A one-dimensional cluster A₃B₂ with contact forces

The real line holds three bosons A of mass 1 and two bosons B of mass 1. H = Σpᵢ²/2mᵢ + Σgᵢⱼδ(xᵢ − xⱼ) over ten pairs (ħ = 1), where g(AA) = −2, g(AB) = −3 and g(BB) = 1. Is A₃B₂ stable, and where is the bottom E of its spectrum?

Decimal bounds, including those on the margin of stability, are rounded outwards (lower ones down, upper ones up). Percentages come from the printed bounds.

A pair of reduced mass μ has the cusp exp(−κ|x|), with κ = −μg: κ(AA) = 2 × 1/2 = 1, κ(AB) = 3 × 1/2 = 3/2 and κ(BB) = −1 × 1/2 = −1/2. So A₂ is bound at −½ × 1 × 2 = −1 and AB is bound at −½ × 3/2 × 3 = −9/4.

Hall–Post: the internal kinetic energy is the sum of the pairs' relative ones with weights (mᵢ + mⱼ)/5, and each weight divides that pair's energy. Dropping the BB repulsion leaves E ≥ −3 × 1/(2/5) − 6 × (9/4)/(2/5) = −165/4 = −41.2500.

Barta: E is at least the least Hψ/ψ of any positive ψ. The product ψ of the ten cusps cancels every δ, and decays in each gap at the rate a = Σκ of the pairs spanning it. With vᵢ = −∂ᵢ ln ψ/mᵢ, the six orderings up to reflection have
ordering | a | v | Hψ/ψ = −Σ½mv² | probability
AAABB | 5, 8, 9, 4 | −5, −3, −1, 5, 4 | −25/2 − 9/2 − 1/2 − 25/2 − 8 = −38 | 4/31
AABAB | 5, 8, 6, 4 | −5, −3, 2, 2, 4 | −25/2 − 9/2 − 2 − 2 − 8 = −29 | 6/31
AABBA | 5, 8, 6, 5 | −5, −3, 2, 1, 5 | −25/2 − 9/2 − 2 − 1/2 − 25/2 = −32 | 24/155
ABAAB | 5, 6, 6, 4 | −5, −1, 0, 2, 4 | −25/2 − 1/2 − 2 − 8 = −23 | 8/31
ABABA | 5, 6, 6, 5 | −5, −1, 0, 1, 5 | −25/2 − 1/2 − 1/2 − 25/2 = −26 | 16/155
BAAAB | 4, 6, 6, 4 | −4, −2, 0, 2, 4 | −8 − 2 − 2 − 8 = −20 | 5/31
The least value, in AAABB, proves E ≥ −38. The probabilities go as 1/Πa, halved for ABABA and BAAAB with no separate mirror image, and averaging gives E ≤ −4234/155 ≤ −27.3161.

The v need not be a gradient. Squaring ∂ᵢ + mᵢvᵢ proves E ≥ −max Σ½mv² whenever the separation speeds of two neighbours, before and after their exchange, add up to at least −2g: 4 for AA, 6 for AB and −2 for BB. The optimum rounds to this, with v reversed and negated in mirror images.
ordering | v | Σ½mv²
AAABB | −4.51, −2.51, −0.51, 4.27, 3.27 | 27.91305
AABAB | −4.81, −2.81, 1.06, 2.28, 4.29 | 27.87915
AABBA | −4.68, −2.68, 1.79, 0.79, 4.78 | 27.8807
ABAAB | −5.06, −1.95, 0.18, 2.18, 4.65 | 27.9067
ABABA | −5.06, −1.53, 0, 1.53, 5.06 | 27.9445
BAAAB | −4.89, −2, 0, 2, 4.89 | 27.9121
In ABAAB, for instance, AB has 3.11 + 2.89 = 6 with BAAAB, BA has 2.13 + 3.87 = 6 with AABAB, AA has 2 × 2 = 4 and AB has 2.47 + 3.53 = 6 with ABABA. Hence E ≥ −27.9445.

For an upper bound, let the rate in a gap depend freely on the two groups that it separates: a = 4.9 for A–A₂B₂, 4.3 for B–A₃B, 7.7 for A₂–AB₂, 6.4 for AB–A₂B and 8.4 for B₂–A₃.
ordering | probability, rounded to sum to 1 | v | Σ½mv² | contacts Σga
AAABB | 0.1507 | −4.9, −2.8, −0.7, 4.1, 4.3 | 33.82 | −9.8 − 15.4 − 25.2 + 4.3 = −46.1
AABAB | 0.1978 | −4.9, −2.8, 1.3, 2.1, 4.3 | 28.22 | −9.8 − 23.1 − 19.2 − 12.9 = −65
AABBA | 0.1736 | −4.9, −2.8, 1.3, 1.5, 4.9 | 29.90 | −9.8 − 23.1 + 6.4 − 14.7 = −41.2
ABAAB | 0.2379 | −4.9, −1.5, 0, 2.1, 4.3 | 24.58 | −14.7 − 19.2 − 12.8 − 12.9 = −59.6
ABABA | 0.1044 | −4.9, −1.5, 0, 1.5, 4.9 | 26.26 | −14.7 − 19.2 − 19.2 − 14.7 = −67.8
BAAAB | 0.1356 | −4.3, −2.1, 0, 2.1, 4.3 | 22.90 | −12.9 − 12.8 − 12.8 − 12.9 = −51.4
The unrounded entries give E ≤ −27.6210, and sums of 3, 8 and 24 such functions, with identical particles told apart and then symmetrized, give −27.6545, −27.7305 and −27.7442 (5.2 s).

Against E ≤ −27.7442, relative gaps are 49% for Hall–Post, 37% for Barta and 0.57% for the unrounded v, whose bound is −27.9020 (20 ms). Dropping the BB repulsion lowers that to −29.646. Uncertified, the optimum's multipliers (and the trial state) give probability 0.221 (0.234) to ABAAB, 0.203 (0.205) to AABAB and 0.182 (0.172) to AABBA, the trial state's three likeliest orderings, while ⟨δ⟩ is 2.32 (2.32) for AA, 2.42 (2.40) for AB and 1.59 (1.69) for BB.

The same bound on the fragments gives thresholds of at least −15.8653 for B + A₃B, at least −13.2316 for A + A₂B₂, at least −9.4574 for AB + A₂B, at least −5.2122 for A₂ + AB₂ and −4 for B₂ + A₃. So A₃B₂ is stable, by at least 11.8789, or about 43% of |E|.